Handy–Bessis bounds for the potential 0.5/r⁸ + 0.25r² (five dimensions, ℓ = 2)

A particle in five dimensions has H = p² + V(r), with V = 0.5/r⁸ + 0.25r² and ħ = 2m = 1. Its angular momentum is ℓ = 2. Bound the lowest level of this sector, E₀.

Bounds, including derived ones, are rounded outwards (lower ones down, upper ones up). Widths come from the printed numbers.

The reduced radial function u obeys −u″ + Uu = Eu, with U = 0.5r⁻⁸ + 12r⁻² + 0.25r², and vanishes at the origin faster than any power. The lowest state has no node, so μₜ = ∫rᵗu dr are the moments of a positive measure. For a test function h, (H − E)h = R with
  R = −h″ + (0.25r² + 12r⁻² + 0.5r⁻⁸ − E)h.
At E = E₀, ∫Ru dr = 0. Taking h = rᵗ for any integer t gives
  0.25μₜ₊₂ − Eμₜ − (t + 3)(t − 4)μₜ₋₂ + 0.5μₜ₋₈ = 0
With μ₀ = 1, in terms of E, μ₁, μ₋₁, μ₂, μ₋₂, μ₃, μ₋₃ and μ₋₄,
  μ₋₈ = 2E − 0.5μ₂ − 24μ₋₂
  μ₋₉ = −0.5μ₁ + 2Eμ₋₁ − 20μ₋₃
  μ₋₇ = 2Eμ₁ − 24μ₋₁ − 0.5μ₃
  μ₋₁₀ = −0.5 + 2Eμ₋₂ − 12μ₋₄

Their Hankel matrix must be positive, also when weighted by r. Where that fails, some h has R > 0, which the integral above forbids at E₀. At E = 4,
  h = r⁴ − 11r³ + 40r² − 50r + 25
  h″ = 12r² − 66r + 80
  R = 0.25r⁶ − 2.75r⁵ + 6r⁴ + 31.5r³ − 153.75r² + 134r + 300 − 600r⁻¹ + 300r⁻² + 0.5r⁻⁴ − 5.5r⁻⁵ + 20r⁻⁶ − 25r⁻⁷ + 12.5r⁻⁸
R is positive for r > 0, with minimum 0.98 at r ≈ 2.62. As h > 0 too, the local energy E + R/h exceeds E, and E₀ > 4 (Barta).
At E = 4.9,
  h = r⁵ − 19r⁴ + 135r³ − 438r² + 653r − 456 + 130r⁻¹
  h″ = 20r³ − 228r² + 810r − 876 + 260r⁻³
  R = 0.25r⁷ − 4.75r⁶ + 28.85r⁵ − 16.4r⁴ − 506.25r³ + 2032.2r² − 2357.2r − 2145.6 + 7199r⁻¹ − 5472r⁻² + 1300.5r⁻³ − 9.5r⁻⁴ + 67.5r⁻⁵ − 219r⁻⁶ + 326.5r⁻⁷ − 228r⁻⁸ + 65r⁻⁹
R is positive for r > 0, with minimum 0.29 at r ≈ 3.73. Here h changes sign at r ≈ 1.26 and 4.57. Kept only where h < 0, so that hR < 0, the test function is a trial state of energy below E, so E₀ < 4.9.
The table has the best bounds found as more moments are used, each with an exactly checked h. Diagonalization guides the search for E. The interval's width is relative to the first excitation energy in this sector, E₁ − E₀ ≈ 2.01.

moments | matrix size | E₀ | width | seconds
r⁻⁶ to r⁴ | 6 | ≥ 3.1 | — | 0.02
r⁻⁷ to r⁵ | 7 | ≥ 3.7 | — | 0.03
r⁻⁸ to r⁶ | 8 | ≥ 4.13 | — | 0.03
r⁻⁹ to r⁷ | 9 | [4.13, 4.79] | 0.33 | 0.04
r⁻¹¹ to r⁹ | 11 | [4.42, 4.62] | 0.10 | 0.06
r⁻¹³ to r¹¹ | 13 | [4.497, 4.522] | 0.012 | 0.1
r⁻¹⁵ to r¹³ | 15 | [4.5000, 4.5043] | 0.0021 | 0.2
r⁻¹⁷ to r¹⁵ | 17 | [4.50231, 4.50273] | 2.1×10⁻⁴ | 0.3
r⁻²¹ to r¹⁹ | 21 | [4.5026055, 4.5026121] | 3.3×10⁻⁶ | 0.7

With moments from r⁻¹¹ to r⁹: without the matrix weighted by r, only E₀ ≥ 3.9 is found.

Let E* be the lowest level for ℓ = 3. With test functions h,
  R = −h″ + (0.25r² + 20r⁻² + 0.5r⁻⁸ − E)h
  0.25μₜ₊₂ − Eμₜ − (t + 4)(t − 5)μₜ₋₂ + 0.5μₜ₋₈ = 0
  μ₋₈ = 2E − 0.5μ₂ − 40μ₋₂
  μ₋₉ = −0.5μ₁ + 2Eμ₋₁ − 36μ₋₃
  μ₋₇ = 2Eμ₁ − 40μ₋₁ − 0.5μ₃
At E = 5,
  h = r⁴ − 13r³ + 54r² − 74r + 37
  h″ = 12r² − 78r + 108
  R = 0.25r⁶ − 3.25r⁵ + 8.5r⁴ + 46.5r³ − 252.75r² + 188r + 787 − 1480r⁻¹ + 740r⁻² + 0.5r⁻⁴ − 6.5r⁻⁵ + 27r⁻⁶ − 37r⁻⁷ + 18.5r⁻⁸
R is positive for r > 0, with minimum 1.6 at r ≈ 2.94. Also h > 0, so E* > 5.
At E = 6,
  h = r⁵ − 21r⁴ + 170r³ − 662r² + 1290r − 1258 + 520r⁻¹
  h″ = 20r³ − 252r² + 1020r − 1324 + 1040r⁻³
  R = 0.25r⁷ − 5.25r⁶ + 36.5r⁵ − 39.5r⁴ − 697.5r³ + 3489.5r² − 5230r − 4368 + 22680r⁻¹ − 25160r⁻² + 9360.5r⁻³ − 10.5r⁻⁴ + 85r⁻⁵ − 331r⁻⁶ + 645r⁻⁷ − 629r⁻⁸ + 260r⁻⁹
R is positive for r > 0, with minimum 0.72 at r ≈ 2.15. Here h changes sign at r ≈ 1.75 and 5.18, so E* < 6.
Moments from r⁻²¹ to r¹⁹ put E* in [5.500491, 5.500509], and E* − E₀ in [0.9978789, 0.9979035].